An entropy bound for a polygonal well

(a) A particle in the plane has H = −∇² + N² (ħ²/2m = 1), where N = max[|y − 3x|, |x − 3y|]. Enclose its lowest energy E₀.
(b) As in (a), with N = max[|−3x|, |x − 3y|, |3x − y|].
(c) As in (a), with N = max[|−6x|, |x − 3y|].

Bounds are rounded outwards (lower ones down, upper ones up). Percentage gaps come from the rounded numbers as printed.

(a) Cut the polygon N ≤ 1 into triangles from the origin, which come in opposite pairs. Half of the polygon's sides are
  y − 3x = 1 from (−1/4, 1/4) to (−1/2, −1/2): area 1/8, |∇N|² = 10
  x − 3y = 1 from (−1/2, −1/2) to (1/4, −1/4): area 1/8, |∇N|² = 10
So its area is A = 2(1/8 + 1/8) = 1/2, and |∇N|² has the mean μ = 2(5/4 + 5/4)/(1/2) = 10.

The logarithmic Sobolev inequality and Gibbs's principle give βE₀ ≥ 2 + ln(πβ/Z) for every β > 0, where Z = ∫exp(−βN²) = A/β. The best β makes the right side 2. The logarithmic Sobolev bound is E₀ ≥ 2√(π/A) = 2√(2π) = 2√2·√π > 5.01.

A maximum exceeds an average, so N² ≥ (1/2)(y − 3x)² + (1/2)(x − 3y)² = 5x² − 6xy + 5y². With that oscillator's matrix M, E₀ ≥ √(tr M + 2√det M) = √(10 + 2√16) = 3√2 > 4.24, which is worse.

The state exp(−aN²/2) has the energy μa + 1/a. The best width of the trial state gives E₀ ≤ 2√μ = 2√10 < 6.33.

So 5.01 ≤ E₀ ≤ 6.33, a gap of 21% of the upper bound. A grid gives about 5.33 (uncertified).

(b) Half of the polygon's sides are
  −3x = 1 from (−1/3, 0) to (−1/3, −4/9): area 2/27, |∇N|² = 9
  x − 3y = 1 from (−1/3, −4/9) to (1/4, −1/4): area 7/72, |∇N|² = 10
  3x − y = 1 from (1/4, −1/4) to (1/3, 0): area 1/24, |∇N|² = 10
So its area is A = 2(2/27 + 7/72 + 1/24) = 23/54, and |∇N|² has the mean μ = 2(2/3 + 35/36 + 5/12)/(23/54) = 222/23.

The logarithmic Sobolev bound is E₀ ≥ 2√(π/A) = 2√(54π/23) = 6√138·√π/23 > 5.43.

A maximum exceeds an average, so N² ≥ (1/2)(−3x)² + (1/2)(x − 3y)² = 5x² − 3xy + 9y²/2. With that oscillator's matrix M, E₀ ≥ √(tr M + 2√det M) = √(19/2 + 2√(81/4)) = √74/2 > 4.30, which is worse.

The best width of the trial state gives E₀ ≤ 2√μ = 2√(222/23) = 2√5106/23 < 6.22.

So 5.43 ≤ E₀ ≤ 6.22, a gap of 13% of the upper bound. A grid gives about 5.59 (uncertified).

(c) Half of the polygon's sides are
  −6x = 1 from (−1/6, 5/18) to (−1/6, −7/18): area 1/18, |∇N|² = 36
  x − 3y = 1 from (−1/6, −7/18) to (1/6, −5/18): area 1/18, |∇N|² = 10
So its area is A = 2(1/18 + 1/18) = 2/9, and |∇N|² has the mean μ = 2(2 + 5/9)/(2/9) = 23.

The logarithmic Sobolev bound is E₀ ≥ 2√(π/A) = 2√(9π/2) = 3√2·√π > 7.51.

A maximum exceeds an average, so N² ≥ (3/4)(−6x)² + (1/4)(x − 3y)² = 109x²/4 − 3xy/2 + 9y²/4. With that oscillator's matrix M, E₀ ≥ √(tr M + 2√det M) = √(59/2 + 2√(243/4)) = √(59/2 + 9√3) > 6.71, which is worse.

The best width of the trial state gives E₀ ≤ 2√μ = 2√23 < 9.60.

So 7.51 ≤ E₀ ≤ 9.60, a gap of 22% of the upper bound. A grid gives about 8.21 (uncertified).